Local-energy lower bounds in the S sector of charges −1, −2, +2 with masses 4, 1, ∞

Particles 1, 2 and 3 have charges −1, −2, +2 and masses 4, 1, ∞, and move in continuous space. With ħ = 1,
H = p₁²/8 + p₂²/2 − 2/r₁ − 4/r₂ + 2/r₁₂,
where r₁ and r₂ are measured from particle 3.
The S sector has L = 0 and even parity. Its continuum starts at E∞ = −8, the 1s energy of the pair (1, 3). The pair (2, 3) has the same energy. Bound the bottom E₁ of its spectrum from below without knowing any higher level, with gaps relative to the binding energy B = E∞ − E₁.

Bounds and the final range are rounded outwards (lower ends down, upper ends up). Gaps come from the printed numbers.

Barta's inequality. Take φ = exp(−S), which needn't be normalizable. Writing ψ = φf gives ⟨H⟩ = ∫ |φ|² Σᵢ|∇ᵢf|²/(2mᵢ) + ⟨Hφ/φ⟩, so E₁ is at least the infimum of the local energy Hφ/φ = V + Σᵢ(ΔᵢS − |∇ᵢS|²)/(2mᵢ). The poles of the potential V cancel if S's slope in each distance is exactly that pair's reduced mass times its attraction, here 4 × 2, 1 × 4 and −0.8 × 2. That gives S₀ = 8r₁ + 4r₂ − 1.6r₁₂ and, with θᵢ the angle at particle i,
Hφ/φ = −17.6 + 3.2 cos θ₁ + 6.4 cos θ₂.
This is least on a straight line, since a stationary triangle would need all three cosines' coefficients to share a strict sign. With particle 1, 2 or 3 in the middle it is −14.4, −20.8 or −8, so E₁ ≥ −20.8. Dropping the repulsion gives −16, which is better. From above, 126 Hylleraas terms give E₁ ≤ −10.5917, which sets the scale B ≈ 2.592.

Cubic corrections. Take S = S₀ + P/(ℓ² + r₁² + r₂²) with ℓ = 1, where the cubic P leaves those slopes unchanged wherever two particles meet. Hφ/φ is concave in P, so the best P solves a convex problem. Its terms were dropped one at a time, always the one least missed on a sample of triangles. The table admits them in the reverse order, and gives the best bound so far:
term added | E₁ ≥ | gap/B
r₁(r₂² − r₁₂²) | −20.8 | 3.9
r₁₂² | −18.22 | 2.9
r₂³ | −16.45 | 2.3
r₁³ | −16.01 | 2.1
r₁₂³ | −15.21 | 1.8
r₂(r₁² − r₁₂²) | −14.43 | 1.5
[r₁r₂(r₁ + r₂ − r₁₂) + r₁₂(r₁² + r₂²)/2] | −13.97 | 1.3
r₂² | −13.56 | 1.1
r₁₂(r₁² − r₂²) | −13.24 | 1.0
r₁² | −13.24 | 1.0
With all the terms, ℓ = 0.1 gives −14.15, ℓ = 0.3 gives −13.57 and ℓ = 0.6 gives −13.28.

Certificates. Clearing denominators turns Hφ/φ − E into a polynomial of degree 11, and its Bernstein coefficients are checked to be nonnegative on boxes of size and shape that cover all triangles, however large. With P's coefficients rounded, which can cost a little,
P = 0.69r₁₂² − 0.97r₁(r₂² − r₁₂²) proves E₁ ≥ −18.23;
P = 1.7r₁₂² − 2.3r₁³ − 1.4r₂³ − 0.46r₁₂³ − 1.1r₁(r₂² − r₁₂²) proves E₁ ≥ −15.35;
P = 1.6r₂² + 1.1r₁₂² − 5.8r₁³ − 3.9r₂³ − 1.9r₁₂³ − 1.7r₁(r₂² − r₁₂²) − 3.4r₂(r₁² − r₁₂²) + 1.9r₁₂(r₁² − r₂²) + 2.5[r₁r₂(r₁ + r₂ − r₁₂) + r₁₂(r₁² + r₂²)/2] proves E₁ ≥ −13.33. On a few triangles, the local energy of S₀ compares as follows with that for the last P, whose three parts use the unrounded slopes:
r₁, r₂, r₁₂ | Hφ/φ for S₀ | S's three slopes | V | terms linear in S | quadratic term | Hφ/φ
0.3, 0.6, 0.9 | −8.0 | 7.85, 3.04, −0.529 | −11.1 | 8.2 | −9.9 | −12.8
0.3, 1.5, 1.2 | −14.4 | 8.20, −0.228, 0.0743 | −7.67 | 6.03 | −8.26 | −9.90
0.6, 0.3, 0.3 | −20.8 | 4.72, 3.97, −0.223 | −10.000 | 14.785 | −11.337 | −6.552
0.6, 0.9, 1.2 | −9.8 | 6.79, 1.77, 0.00438 | −6.1 | 1.9 | −7.3 | −11.5
0.6, 3, 3 | −11.0 | 8.81, −0.421, −0.306 | −4.00 | 3.26 | −9.92 | −10.66
0.9, 1.2, 1.5 | −10.6 | 6.07, 1.23, 0.314 | −4.222 | 0.561 | −6.024 | −9.685
1.2, 1.5, 0.3 | −14.4 | 4.71, 2.10, −0.959 | 2.3 | −2.7 | −4.7 | −5.1
1.5, 0.6, 1.2 | −16.6 | 2.45, 3.99, 1.18 | −6.33 | 7.27 | −8.79 | −7.85

What holds the cubic bound down at ℓ = 1. The dual optimum (uncertified) is a distribution over the triangles where Hφ/φ is least. Each row merges nearby triangles and shows the heaviest:
weight | r₁, r₂, r₁₂
46% | 0.460, 0.500, 0.842
24% | 0.010, 0.465, 0.455 (flat)
17% | 0.129, 0.129, ≈ 0 (flat)
5% | infinitely large, as 1.00 : 1.00 : ≈ 0 (flat)
5% | infinitely large, as 1.00 : ≈ 0 : 1.00 (flat)
2% | 5.71, 1.75, 6.34
1% | all others

Higher degrees. Take S = S₀ + P/(ℓ² + r₁² + r₂²)ⁿ, with P of degree 2n + 1 and ℓ from a coarse scan:
n | coefficients | ℓ | E₁ ≥ | gap/B | seconds
1 | 10 | 1 | −13.24 | 1.0 | 0.5
2 | 40 | 0.4 | −10.989 | 0.15 | 5
3 | 98 | 0.3 | −10.6651 | 0.028 | 30
So −10.6651 ≤ E₁ ≤ −10.5917. The binding energy lies between 2.5917 and 2.6651.